The saturation field of a spin-(½, 1, ½) Heisenberg strip with three sites and three triangles per cell

Each cell n ∈ ℤ has spins aₙ, bₙ and cₙ of lengths ½, 1 and ½ (ħ = 1), and

H = H₀ − h Sᶻ_total, with H₀ = Σₙ [aₙ·bₙ + bₙ·cₙ + aₙ·cₙ + aₙ·aₙ₊₁ + cₙ·cₙ₊₁ + cₙ·aₙ₊₁].

Bracket h_sat, the least h at which the polarized state is a ground state.

Upper bounds are rounded up.

The polarized state has ⟨H₀⟩ = 2 × 1/2 + 4 × 1/4 = 2 per cell. A magnon (one spin lowered by a step) of momentum k costs an eigenvalue of h + T, where the Hermitian matrix T has

T_aa = −3 + cos k, T_bb = −1, T_cc = −3 + cos k, T_ab = 0.5√2, T_ac = 0.5 (1 + e^(−ik)), T_bc = 0.5√2.

With u = cos k, det(h + T) = h³ + 2uh² − 7h² + u²h − 8.5uh + 13.5h − u² + 6u − 5. This is h(h − 3)(h − 2) at k = 0 and (h − 4)(h² − 5h + 3) at k = π. Over all k, the largest root in h occurs at k ≈ 0.934π. Below it a magnon lowers the energy, so h_sat ≥ h₁ ≈ 4.304167.

For each spin let ν = s − Sᶻ and β = S⁺/√(2s). Then, summing the quadratic form over sites, H = const + β†(h + T)β + V, with

V = Σₙ [ν(aₙ)ν(bₙ) + ν(bₙ)ν(cₙ) + ν(aₙ)ν(cₙ) + ν(aₙ)ν(aₙ₊₁) + ν(cₙ)ν(cₙ₊₁) + ν(cₙ)ν(aₙ₊₁) + (h − 1) ν(bₙ)(ν(bₙ) − 1)/2].

Every part is nonnegative at h₁, so h_sat = h₁ exactly.

For comparison, H is the sum of the translates of

K = a₂·b₂ + b₂·c₂ + a₂·c₂ + a₂·a₃ + c₁·c₂ + (1/2) (c₁·a₂ + c₂·a₃) − h[(1/2) (aᶻ₂ + aᶻ₃ + cᶻ₁ + cᶻ₂) + bᶻ₂],

whose polarized state lies below all its states with 1, 2, 3 and 4 magnons beyond h ≈ 5.562, 4.161, 2.476 and 1.611 respectively (no larger number needs more than the highest of these), so h_sat ≤ 5.562. Adding to K the best terms that cancel between translates gives 4.30417.

With coupling g on cₙ·aₙ₊₁, the cluster b₁…b₃ confirms each h₁ as h_sat to 0.00001:

g | h₁ | reached at
−1 | 4 | k = π
0.25 | 4 | k = π
0.5 | 4 | k = π
1.5 | (11 + √65)/4 ≈ 4.7656 | k = π
2 | 3 + √5 ≈ 5.2361 | k = π
3 | (7 + √29)/2 ≈ 6.1926 | k = π